Partition function of an Ising spin glass on a random graph

Spins σ = ±1 on sites a to l have H = −ΣJσσ′ over 25 bonds.
J = 1: ac, af, bh, ce, di, gk
J = −1: bk, gi, hj, hk, hl
J = 2: ai, dh, ej, ek, fj, gl, jk, jl
J = −2: ah, bi, dg, ef, hi, ij
Bound ln Z at kT = 2.

Bounds are rounded outwards (lower ones down, upper ones up), and the gaps between them come from the printed numbers.

As a trial state, keep only the tree ac, af, ah, ai, bi, dg, dh, ek, gl, jk, jl. Correlations multiply along it, with t₁ = tanh(1/2) = 0.4621 and t₂ = tanh(1) = 0.7616, so the other bonds' J⟨σσ⟩ are: bh via ia, t₂³; bk via iahdglj, t₂⁸; ce via ahdgljk, t₁t₂⁷; di via ha, −t₂³; ef via kjlgdha, −2t₁t₂⁷; ej via k, 2t₂²; fj via ahdgl, 2t₁t₂⁵; gi via dha, −t₂⁴; gk via lj, t₂³; hi via a, 2t₂²; hj via dgl, t₂⁴; hk via dglj, t₂⁵; hl via dg, t₂³; ij via ahdgl, −2t₂⁶. Gibbs–Bogoliubov adds (4t₂² + 2t₂³ + t₂⁵ + 2t₁t₂⁵ − 2t₂⁶ − t₁t₂⁷ + t₂⁸)/T to 12 ln 2 + 2 ln cosh(1/2) + 9 ln cosh(1), so ln Z ≥ 14.137. Retuning the tree's correlations gives 14.938, with ac moving most, to 0.70.

If a random tree contains each bond with probability ρ, then H is the mean of tree models with couplings J/ρ, and convexity bounds ln Z from above. With the three trees
ah, ai, bi, bk, ce, di, ef, ek, gi, gl, ij
ac, ah, bh, dg, dh, ej, fj, gk, hi, hj, hl
ac, af, ai, bi, dg, ej, gl, hk, ij, jk, jl
equally likely, ln Z ≤ 12 ln 2 + (2/3) ln cosh(3/4) + 8 ln cosh(3/2) + (7/3) ln cosh(3) ≤ 20.722. Weighting all spanning trees by Π|J| makes ρ = |J| times the effective resistance: it runs from about 0.21 on hj to about 0.59 on dg. The unrounded values give 20.669.

Any n sites can hold Σρ ≤ n − 1, and within that limit the best ρ evens out |J|/ρ. Taking the densest part each time, and then contracting it, gives the bonds among a, b, d, e, f, g, h, i, j, k, l, with Σ|J| = 37 for ten tree bonds; then ac, ce, with Σ|J| = 2 for one tree bond. So ln Z ≤ 12 ln 2 + 10 ln cosh(37/20) + ln cosh(1) ≤ 20.565, whatever the signs.

Splitting Z by the relative signs of some spins merges them into one, which feels the sum of their fields. Each line bounds one branch's ln Z with its own best ρ, after any constant ΣJσσ′/T among the merged spins.
h = i: field −b + 3d − g − 3j − k − l; −1 + 11 ln 2 + 7 ln cosh(13/7) + ln cosh(1) + 2 ln cosh(3/4) ≤ 15.892
h = −i: field −4a + 3b + d + g + j − k − l; 1 + 11 ln 2 + ln cosh(2) + 7 ln cosh(12/7) + ln cosh(3/2) + ln cosh(1) ≤ 18.611
h = i = k: field −2b + 3d + 2e − j − l; −3/2 + 10 ln 2 + 6 ln cosh(19/12) + ln cosh(1) + 2 ln cosh(3/4) ≤ 11.971
h = i = −k: field 3d − 2e − 2g − 5j − l; −1/2 + 10 ln 2 + ln cosh(5/2) + 5 ln cosh(2) + 2 ln cosh(3/4) ≤ 15.387
h = −i = k: field −4a + 2b + d + 2e + 2g + 3j − l; 1/2 + 10 ln 2 + 4 ln cosh(2) + 2 ln cosh(7/4) + ln cosh(3/2) + 2 ln cosh(1) ≤ 16.628
h = −i = −k: field −4a + 4b + d − 2e − j − l; 3/2 + 10 ln 2 + 2 ln cosh(2) + 3 ln cosh(5/3) + ln cosh(3/2) + 2 ln cosh(5/4) + ln cosh(1) ≤ 16.668
The table sums Z over these branches and those of further splits, giving each its own retuned tree for the lower bound. The spins are picked greedily for the upper bound, in an untimed search. Gaps are relative to ln Z − 12 ln 2, which by enumeration is 7.005.
spins merged | ln Z ≥ | ln Z ≤ | gap | time
hi | 15.171 | 18.675 | 50% | 0.1 s
hik | 15.235 | 17.478 | 32% | 0.2 s
hikf | 15.261 | 16.065 | 11% | 0.3 s
hikfj | 15.271 | 15.622 | 5.0% | 0.5 s
hikfjg | 15.287 | 15.436 | 2.1% | 0.8 s
hikfjgc | 15.323 | 15.324 | 0.014% | 0.2 s

Of ten rings of 3 bonds, dhi, efj and hij are frustrated; of 27 rings of 4 bonds, 14 are frustrated. Enumeration gives the levels −27 (×2), −25 (×2), −23 (×6), −21 (×26), … and ln Z = 15.323. Bethe's choice ρ = 1 gives 15.712, which the bounds already show to be too high. At other temperatures, without branching, ln Z is bounded as follows.
T | tree ≥ | exact | reweighted ≤
8 | 8.67 | 8.85 | 9.39
4 | 9.90 | 10.38 | 12.22
1 | 27.87 | 27.90 | 39.72
1/2 | 54.71 | 54.71 | 78.70